H₅⁴⁺ as a centred tetrahedron: a lower bound from the local energy, built term by term

An electron moves around these fixed nuclei, with positions (x, y, z) in bohr:
  1: charge 1 at (0, 0, 0)
  2: charge 1 at (1.47, 0, 1.04)
  3: charge 1 at (0, 1.47, −1.04)
  4: charge 1 at (0, −1.47, −1.04)
  5: charge 1 at (−1.47, 0, 1.04)
E is the ground-state energy. In atomic units, without the constant repulsion between the nuclei, H = −∇²/2 + V, where V is the sum over the nuclei of −(charge)/(distance from the nucleus). Write Δ for ∇².
A variational calculation with many Gaussians gives E ≈ −2.6729 (computed). The task is to prove a lower bound without a basis set.

Terms that are alike share a coefficient, and are written as sums:
  Σ is over all the nuclei
  Σ_A is over nucleus 1
  Σ_B is over nuclei 2, 3, 4 and 5
  Σ_K is over the pairs (1, 2), (1, 3), (1, 4) and (1, 5), 1.8 apart
Inside a sum, a is the electron's distance from the first nucleus and b from the second. So |∇a| = 1 and Δa = 2/a, and c = ∇a·∇b is the cosine of the angle between the directions to the two nuclei. Also r² = x² + y² + z².

The local energy of φ = exp(−S) is
  W = Hφ/φ = V + ΔS/2 − |∇S|²/2.
For any state ψ, integration by parts gives ⟨ψ|H − W|ψ⟩ = ∫|∇ψ − ψ∇φ/φ|²/2 ≥ 0, so E ≥ inf W (Barta's inequality). Here S must be finite inside the region. It may have cusps, but no kink across a surface, which would add a delta function to W. W is concave in the coefficients of S, so optimizing them is a convex problem with one constraint for each configuration, and only a few constraints are active. Adding a multiple of f to S changes W at the rate Δf/2 − ∇S·∇f. It can raise the best bound by at most its coefficient times the sum of these rates, weighted by the active constraints' Lagrange multipliers. Limits are for ε → 0⁺. Where W diverges, the constraint is that its leading coefficient is not negative, and the rates are those of that coefficient. The rates use the printed coefficients. Multipliers and optimized values are only computed. The multipliers add up to 1, apart from those where W diverges, and negligible ones are left out. “Proved” means that W ≥ the bound was verified for all configurations by interval arithmetic on boxes, with 1/r as a coordinate far away, and with each pole bounded through its coefficient. Proved bounds are rounded down, and the gaps and their percentages come from the bounds and E as printed.

Start with S = α Σ_A(a) + β Σ_B(a), a product of orbitals on all the nuclei. W's poles at the nuclei must not be negative, so α ≥ 1 and β ≥ 1. But far away all the ∇a are parallel, so |∇S|² tends to at least 25, and the best bound is only −25/2. S needs each cusp only near its own nucleus.

Each new term comes from a scan of simple ones, with additive constants sized from the variational calculation. Every candidate in turn is added, with all the coefficients roughly optimized, and one is picked by how close its bound comes to the computed E, with a penalty for a long formula. The other candidates shown are sampled afterwards, favouring those that gain, but leaving out any that beat it or nearly tie. Pairs of the candidates shown are tried too, though some may be skipped. A pair is kept only if it looks clearly better than those tried that include the term picked and have no tiny coefficient. The search also tries dropping a term that it added earlier, or changing any additive constant in it. These tries are reported only when they are adopted.

Round 1. About 100 candidates are tried for a term γf, including these:
  f = Σ_K(1/(a² + b²)), Δf = Σ_K(−12/(a² + b²)² + 8a²/(a² + b²)³ + 8b²/(a² + b²)³ + 16abc/(a² + b²)³).
  f = Σ_K(ln(3 + (a − b)²)), Δf = Σ_K(4(a − b)/(a(3 + (a − b)²)) − 4(a − b)/(b(3 + (a − b)²)) + 4(1 − c)/(3 + (a − b)²) + 8(a − b)²(c − 1)/(3 + (a − b)²)²).
  f = ln(2 Σ_A(exp(−1.2a)) + Σ_B(exp(−1.2a))).
  f = ln(0.5 Σ_A(exp(−1.2a)) + Σ_B(exp(−1.2a))).
  f = Σ_K(ln(3 + ab)), Δf = Σ_K(2a/(b(3 + ab)) + 2b/(a(3 + ab)) + 2c/(3 + ab) − a²/(3 + ab)² − b²/(3 + ab)² − 2abc/(3 + ab)²).
With all the coefficients optimized again:
  f | best γ | bound
  Σ_K(1/(a² + b²)) | no gain (meaning under about 1% of what is left to gain)
  Σ_K(ln(3 + (a − b)²)) | −0.64 | −2.97
  ln(2 Σ_A(exp(−1.2a)) + Σ_B(exp(−1.2a))) | −0.92 | −2.73
  ln(0.5 Σ_A(exp(−1.2a)) + Σ_B(exp(−1.2a))) | −0.88 | −2.84
  Σ_K(ln(3 + ab)) | 1.6 | −2.94
Keep ln(2 Σ_A(exp(−1.2a)) + Σ_B(exp(−1.2a))), so that S = α Σ_A(a) + β Σ_B(a) + γ ln(2 Σ_A(exp(−1.2a)) + Σ_B(exp(−1.2a))).
With γ = −0.92, β = 0.18 and α = 0.103, E ≥ −2.737 is proved, which leaves a gap of 0.064 to the computed E.
At the optimum, the active constraints are:
  (1) (0, 0.75, 0.53), 0.92 from nucleus 1: multiplier 0.91
  (2) (1.73, 0, 1.23), 0.32 from nucleus 2: multiplier 0.09
  (3) (ε, 0, 0), on nucleus 1: εW → α − 0.975γ − 1 (to three digits), multiplier 0.22

Round 2. About 70 candidates are tried for a term δf, including these:
  f = Σ_K(ab/(0.3 + a + b)), Δf = Σ_K(2a/(b(0.3 + a + b)) + 2b/(a(0.3 + a + b)) + 2c/(0.3 + a + b) − 2a(2 + c)/(0.3 + a + b)² − 2b(2 + c)/(0.3 + a + b)² + 4ab(1 + c)/(0.3 + a + b)³).
  f = Σ_K(ln(3 + (a − b)²)).
  f = Σ_B(a²/(3 + a)), Δf = Σ_B(6/(3 + a) − 6a/(3 + a)² + 2a²/(3 + a)³).
  f = ln(1 + r²), Δf = 6/(1 + r²) − 4r²/(1 + r²)².
  f = ln(0.3 + r²), Δf = 6/(0.3 + r²) − 4r²/(0.3 + r²)².
  f = Σ_K(a/(a + b)), Δf = Σ_K(2/(a(a + b)) − 2(2 + c)/(a + b)² − 2a/(b(a + b)²) + 4a(1 + c)/(a + b)³).
  f = Σ_A(ln(0.3 + a)), Δf = Σ_A(2/(a(0.3 + a)) − 1/(0.3 + a)²).
With all the coefficients optimized again:
  f | rates at (1), (2), (3) | weighted sum | best δ | bound
  Σ_K(ab/(0.3 + a + b)) | −0.57, −1.4, 3.4 | 0.10 | no gain
  Σ_K(ln(3 + (a − b)²)) | 1.0, −1.2, −2.3 | 0.30 | 0.14 | −2.705
  Σ_B(a²/(3 + a)) | 0.37, −2.3, 0 | 0.13 | 0.17 | −2.719
  ln(1 + r²) | −0.036, −1.2, 0 | −0.14 | −0.017 | −2.733
  ln(0.3 + r²) | −0.55, −1.4, 0 | −0.63 | −0.031 | −2.728
  Σ_K(a/(a + b)) | −0.395, −0.501, 2.22 | 0.084 | 0.034 | −2.733
  Σ_A(ln(0.3 + a)) | −0.40, −0.65, 3.3 | 0.30 | 0.013 | −2.732
Keep Σ_K(ln(3 + (a − b)²)), so that S = α Σ_A(a) + β Σ_B(a) + γ ln(2 Σ_A(exp(−1.2a)) + Σ_B(exp(−1.2a))) + δ Σ_K(ln(3 + (a − b)²)).
With δ = 0.14, γ = −1.13, β = 0.07 and α = 0.266, E ≥ −2.707 is proved, which leaves a gap of 0.034.
At the optimum, the active constraints are:
  (1) (0.47, 0, −0.33), 0.57 from nucleus 1: multiplier 0.56
  (2) (0.3, 0, 1.6), 1.3 from nucleus 2: multiplier 0.24
  (3) (0, 0, −1.7), 1.6 from nuclei 3 and 4: multiplier 0.14
  (4) (1.67, 0, 1.18), 0.24 from nucleus 2: multiplier 0.06

Round 3. About 70 candidates are tried for a term ηf, including these:
  f = Σ_K(ln(a + b)), Δf = Σ_K(2/(a(a + b)) + 2/(b(a + b)) − 2(1 + c)/(a + b)²).
  f = Σ_K((a − b)³), Δf = Σ_K(−6a²/b + 30a + 6b²/a − 30b − 12ac + 12bc).
  f = ln(Σ(1/(5 + a))), for which, with m for the sum, ∇m = Σ((−1/(5 + a)²)∇a), Δm = Σ(2/(5 + a)³ − 2/(a(5 + a)²)) and Δf = Δm/m − |∇m|²/m².
  f = Σ_K(a/(a + b)).
With all the coefficients optimized again:
  f | rates at (1), (2), (3), (4) | weighted sum | best η | bound
  Σ_K(ln(a + b)) | 0.84, −1.5, −1.6, −1.6 | −0.21 | −0.055 | −2.695
  Σ_K((a − b)³) | −7.2, −0.30, −0.22, −39 | −6.5 | −0.00096 | −2.700
  ln(Σ(1/(5 + a))) | −0.042, 0.065, 0.077, 0.011 | 0.0035 | 2.8 | −2.696
  Σ_K(a/(a + b)) | 0.24, −0.39, −0.38, −0.88 | −0.065 | −0.047 | −2.702
Keep Σ_K(ln(a + b)), so that S = α Σ_A(a) + β Σ_B(a) + γ ln(2 Σ_A(exp(−1.2a)) + Σ_B(exp(−1.2a))) + δ Σ_K(ln(3 + (a − b)²)) + η Σ_K(ln(a + b)).
With η = −0.055, δ = 0.1, γ = −1.09, β = 0.11 and α = 0.291, E ≥ −2.697 is proved, which leaves a gap of 0.024.
At the optimum, the active constraints are:
  (1) (0, 0, 1.7), 1.6 from nuclei 2 and 5: multiplier 0.38
  (2) (0, 0.44, 0.31), 0.54 from nucleus 1: multiplier 0.24
  (3) (0, 0.8, −0.5), 0.86 from nucleus 3: multiplier 0.16
  (4) (0, 0.42, −0.3), 0.52 from nucleus 1: multiplier 0.15
  (5) (1.73, 0, 1.22), 0.32 from nucleus 2: multiplier 0.07

Round 4. About 55 candidates are tried for a term ζf, including these:
  f = ln(Σ(exp(−2a))), for which, with m for the sum, ∇m = Σ((−2 exp(−2a))∇a), Δm = Σ((4 − 4/a) exp(−2a)) and Δf = Δm/m − |∇m|²/m².
  f = Σ_K(ab/(a + b)), Δf = Σ_K(2a/(b(a + b)) + 2b/(a(a + b)) + 2c/(a + b) − 2a(2 + c)/(a + b)² − 2b(2 + c)/(a + b)² + 4ab(1 + c)/(a + b)³).
  f = Σ_K(ab/(0.3 + a + b)).
  f = Σ_K(ln(a² + b²)), Δf = Σ_K(12/(a² + b²) − 4a²/(a² + b²)² − 4b²/(a² + b²)² − 8abc/(a² + b²)²).
With all the coefficients optimized again:
  f | rates at (1), (2), (3), (4), (5) | weighted sum | best ζ | bound
  ln(Σ(exp(−2a))) | 1.8, −0.63, −0.14, −0.81, −2.4 | 0.22 | 0.051 | −2.6900
  Σ_K(ab/(a + b)) | −1.5, 0.97, 0.23, 1.4, −1.4 | −0.19 | −0.0034 | −2.6948
  Σ_K(ab/(0.3 + a + b)) | −1.47, 1.01, 0.311, 1.42, −1.43 | −0.15 | −0.0044 | −2.6948
  Σ_K(ln(a² + b²)) | −2.8, 2.3, 3.3, 3.8, −4.4 | 0.28 | 0.0034 | −2.6945
Keep ln(Σ(exp(−2a))), so that S = α Σ_A(a) + β Σ_B(a) + γ ln(2 Σ_A(exp(−1.2a)) + Σ_B(exp(−1.2a))) + δ Σ_K(ln(3 + (a − b)²)) + η Σ_K(ln(a + b)) + ζ ln(Σ(exp(−2a))).
With ζ = 0.05, η = −0.06, δ = 0.075, γ = −1.19, β = 0.127 and α = 0.238, E ≥ −2.6905 is proved, which leaves a gap of 0.018.

So far, S = 0.238 Σ_A(a) + 0.127 Σ_B(a) − 1.19 ln(2 Σ_A(exp(−1.2a)) + Σ_B(exp(−1.2a))) + 0.075 Σ_K(ln(3 + (a − b)²)) − 0.06 Σ_K(ln(a + b)) + 0.05 ln(Σ(exp(−2a)))
gives E ≥ −2.6905. The gap is 0.66% of the binding energy, −E.

The search went further. Those steps are left out, as each gained little or was not proved, but they did lead to a better bound. The best one proved is E ≥ −2.6887, which leaves a gap of 0.016, and comes from
  S = 0.265 Σ_A(a) + 0.116 Σ_B(a) − 1.162 ln(2 Σ_A(exp(−1.2a)) + Σ_B(exp(−1.2a))) + 0.066 Σ_K(ln(3 + (a − b)²)) − 0.07 Σ_K(ln(a + b)) + 0.05 ln(Σ(exp(−2a))) + 0.023 Σ_B(ln(1 + a²)).